C–H stretches of propionitrile with 3 quanta

In propionitrile (SMILES CCC#N), take 3 C–H bonds that share their C atom, namely those of the CH₃ group, and no other motion. With Δrᵢ a bond's extension and Morse parameters a = 1.93 Å⁻¹, let xᵢ = aᵢΔrᵢ ∈ ℝ, pᵢ = −i∂/∂xᵢ and yᵢ = 1 − exp(−xᵢ). Masses, angles and B3LYP/def2-SVP force constants, rounded, give in cm⁻¹

H = 67.5(p₁² + p₂² + p₃²) − 3.24p₁p₂ − 3.28(p₁p₃ + p₂p₃) + 36100(y₁² + y₂²) + 36000y₃² + 310y₁y₂ + 280(y₁y₃ + y₂y₃).

With eigenvalues E₀ ≤ E₁ ≤ … counted by multiplicity, enclose the cluster E₁₀ to E₁₉, in which the bonds share 3 quanta. All claims are about this model, not about experiment.

Bounds, including derived ones and the highest Ritz value, are rounded outwards (lower ones down, upper ones up), and the fraction paid for each cross term is rounded up (even if exact). Percentages come from the printed numbers.

Uncoupled, the Morse levels are 3122.019(v + ½) − 67.5(v + ½)² for bonds 1, 2 and 3117.691(v + ½) − 67.5(v + ½)² for bond 3. In products of those states the cluster's diagonal energies are 13188.4 for |300⟩, |030⟩; 13459.5 for |210⟩, |120⟩; 13455.1 for |201⟩, |021⟩; 13590.6 for |111⟩; 13450.7 for |102⟩, |012⟩; 13175.3 for |003⟩. Moving one quantum gives elements such as ⟨300|H|210⟩ = −46.4, ⟨300|H|201⟩ = −48.0, ⟨210|H|201⟩ = −29.8, ⟨210|H|120⟩ = −53.6 and ⟨210|H|111⟩ = −40.7; for harmonic bonds 1 and 2 with a single quantum it would be −1.62·23.13 + 155/23.13 = −30.8, where 23.13 is √(36100/67.5). The eigenvalues of this block are the usual local-mode estimate, and are not bounds.

To count levels, pay for each cross term out of its two squares (2|ab| ≤ a² + b²). That leaves 0.95 of the pᵢ² terms and (0.991, 0.991, 0.992) of the yᵢ² terms, so H is at least a sum of Morse oscillators with levels 3029.243(v + ½) − 64.125(v + ½)² for bonds 1, 2 and 3026.570(v + ½) − 64.125(v + ½)² for bond 3. It gives E₁₀ ≥ 12804.6, which is 346 too low. But it has just 20 states with at most 3 quanta, and the lowest of the others, |004⟩, proves E₂₀ ≥ 15318.2.

That is 1688 above the highest Ritz value in those 20 products, 13629.85, so Temple's inequality, with that Ritz vector's variance, gives E₁₉ ≥ 13621.80. For the other levels it would divide by spacings inside the cluster. Lehmann's method needs only the outer gap: if (H − λ)(H − 15318.2) is negative on a j-dimensional space, then E_(20−j) > λ. The table gives the distance between Lehmann's and Ritz's bounds before rounding (but with their floating-point margins), for three levels and for the widest in the cluster, which is also given relative to the cluster's spread of 477.

quanta in the basis | functions | E₀ | E₁₀ | E₁₉ | widest | widest/spread | time
≤ 3 | 20 | 0.0038 | 9.0 | 8.0 | 16 | 3.4% | 70 ms
≤ 5 | 56 | 4.7×10⁻⁵ | 1.5 | 1.2 | 2.3 | 0.48% | 100 ms
≤ 7 | 120 | 1.7×10⁻⁶ | 0.028 | 0.023 | 0.033 | 0.0069% | 200 ms
≤ 9 | 220 | 8.4×10⁻⁷ | 0.0011 | 0.00065 | 0.0011 | 0.00023% | 800 ms

The best enclosures are 4629.72852 ≤ E₀ ≤ 4629.72853 and the following. The last column is the Ritz state's weight on products with all quanta in one bond, uncertified.

level | enclosure | block's eigenvalue | which is | weight
E₁₀ | [13150.8883, 13150.8895] | 13154.00 | too high | 0.89
E₁₁ | [13164.9560, 13164.9572] | 13167.98 | too high | 0.92
E₁₂ | [13169.6526, 13169.6538] | 13172.62 | too high | 0.94
E₁₃ | [13352.5507, 13352.5519] | 13356.39 | too high | 0.13
E₁₄ | [13412.4535, 13412.4546] | 13415.60 | too high | 0.04
E₁₅ | [13417.1575, 13417.1585] | 13420.31 | too high | 0.03
E₁₆ | [13505.5606, 13505.5615] | 13507.55 | too high | 0.02
E₁₇ | [13506.2025, 13506.2034] | 13508.19 | too high | 0.02
E₁₈ | [13539.2159, 13539.2166] | 13540.94 | too high | 5×10⁻⁵
E₁₉ | [13627.4756, 13627.4764] | 13629.59 | too high | 0.003

The same calculation encloses the lower clusters. The lowest 3 levels of a cluster span [90.162, 90.163] with 1 quantum, [48.069, 48.070] with 2 and [18.763, 18.766] with 3. So for these C–H bonds the span provably shrinks from 1 to 3 quanta.

Gaps and ratios use the printed bounds unless stated. Intermediate decimals and uncertified values are each rounded from full precision.